Grand potential of free fermions on a two-dimensional net with coordination 3 at T = 1

The infinite net has sites A and B in each cell (r₁,r₂). The bonds are A–A(0,1), A–B, B–B(1,0) and their translates, where a bare letter means cell 0. Spinless fermions hop with the one-particle matrix h, whose elements are −1 on every bond, with site energies −1 measured from the chemical potential. With Boltzmann's constant 1, bound W = −1/2 − T ln 2 − Ω, where Ω is the grand potential per site.

Bounds are rounded outwards (lower ones down, upper ones up), and the gaps between them come from the printed numbers.

Over h's eigenvalues ε, Ω = ⟨ε⟩/2 − T⟨ln 2cosh(ε/2T)⟩. So W is the mean of g(x) = ln cosh((1/2)√x) over the spectrum of x = h². As a sum of T ln(1 + x/ν²) over Matsubara frequencies ν, g has derivatives of alternating sign. The largest absolute row sum of h is 4, so x ≤ 16.

Summing the squares in a row of hᵏ gives the diagonal of h²ᵏ.
h²: 4×1² = 4; h⁴: 4² + 3×2² + 6×1² = 34; h⁶: 10² + 3×8² + 6×3² + 12×1² = 358; h⁸: 34² + 3×24² + 6×13² + 12×4² + 4×2² + 16×1² = 4122.

For k = 0, 1, …, the moments mₖ = ⟨xᵏ⟩ begin 1, 4, 34, 358, 4122, 50074, 632926, 8260410. The means of (16 − x)xᵏ begin 12, 30, 186, 1606, 15878, 168258.

A Gauss, Radau or Lobatto rule replaces the spectrum by a few weighted nodes with the same moments up to order K, fixing none, one or both ends of x's range as nodes. The others are the roots of a polynomial that is orthogonal under the weight which vanishes at those ends. The rule integrates a Hermite interpolant of g, whose remainder has one sign, so rules with a node at 0 give lower bounds and the others upper bounds.
K = 1: Lobatto gives (3/4) g(0) + (1/4) g(16), so W ≥ 0.331.
   Gauss gives g(4), so W ≤ 0.434.
K = 2: Radau gives (9/17) g(0) + (8/17) g(17/2), so W ≥ 0.384.
   Radau gives (8/9) g(5/2) + (1/9) g(16) ≈ 0.2529 + 0.1472, so W ≤ 0.401.
K = 3: Lobatto gives (111/248) g(0) + (750/1519) g(31/5) + (23/392) g(16) ≈ 0 + 0.3118 + 0.0777, so W ≥ 0.3895.
   Gauss, from the roots of 3x² − 37x + 46, gives 0.72741 g((37 − √817)/6) + 0.27259 g((37 + √817)/6) ≈ 0.12073 + 0.27148, so W ≤ 0.3923.
K = 4: Radau, from the roots of 69x² − 1079x + 2996, gives (513/1498) g(0) + 0.464348 g(3.61004) + 0.1931953 g(12.02764) ≈ 0 + 0.183995 + 0.207028, so W ≥ 0.39102.
   Radau, from the roots of 111x² − 1141x + 1132, gives 0.667191 g(1.11252) + 0.30252 g(9.1668) + (57/1882) g(16) ≈ 0.08878 + 0.26258 + 0.04013, so W ≤ 0.39149.
K = 5: Lobatto, from the roots of 1698x² − 22203x + 46759, gives 0.2818 g(0) + 0.4623846 g(2.638298) + 0.23597111 g(10.437674) + 0.0198189 g(16) ≈ 0 + 0.1381870 + 0.2267657 + 0.0262601, so W ≥ 0.391212.
   Gauss, from the roots of 513x³ − 10632x² + 54463x − 40018, gives 0.601515 g(0.879307) + 0.276596 g(6.80054) + 0.12188925 g(13.045295) ≈ 0.0638254 + 0.1885980 + 0.1388819, so W ≤ 0.391306.
K = 6: Radau, from the roots of 20009x³ − 497890x² + 3425333x − 5173450, gives 0.2391 g(0) + 0.4590707 g(2.094155) + 0.23017017 g(8.8705476) + 0.07162353 g(13.91860) ≈ 0 + 0.1109498 + 0.1946436 + 0.0856565, so W ≥ 0.391249.
   Radau, from the roots of 105423x³ − 1783374x² + 7064835x − 4128902, gives 0.5368099 g(0.7044975) + 0.2633627 g(4.925806) + 0.1851304 g(11.28606) + 0.01469702 g(16) ≈ 0.045947 + 0.136876 + 0.188972 + 0.019474, so W ≤ 0.391269.

Gaps are relative to the last row's midpoint, W ≈ 0.391.
K | W ≥ | W ≤ | gap/W
6 | 0.391249 | 0.391269 | 0.0051%
7 | 0.3912565 | 0.3912605 | 0.0010%
8 | 0.39125820 | 0.39125902 | 0.00021%
9 | 0.39125849 | 0.39125868 | 4.9×10⁻⁵%
These rules and 20 exact moments took 0.06 s. The high-temperature series begins 1/2 − 17/96 + 179/1440 − 3893/35840 ≈ 0.3386. At K = 8, knowing only x ≤ 32 gives W ≤ 0.39125965, and having no ceiling W ≤ 0.39126044, which multiply the gap by 1.8 and 2.7.

The derivatives of ½√x tanh(√x/2T) and of √x alternate too. At K = 9, the first gives the energy −1.1426492 ≤ ⟨H − μN⟩ ≤ −1.1426469 per site, hence for the entropy s = (⟨H − μN⟩ − Ω)/T, 0.4417564 ≤ s ≤ 0.4417590. The second gives −1.350 ≤ Ω ≤ −1.324 at T = 0.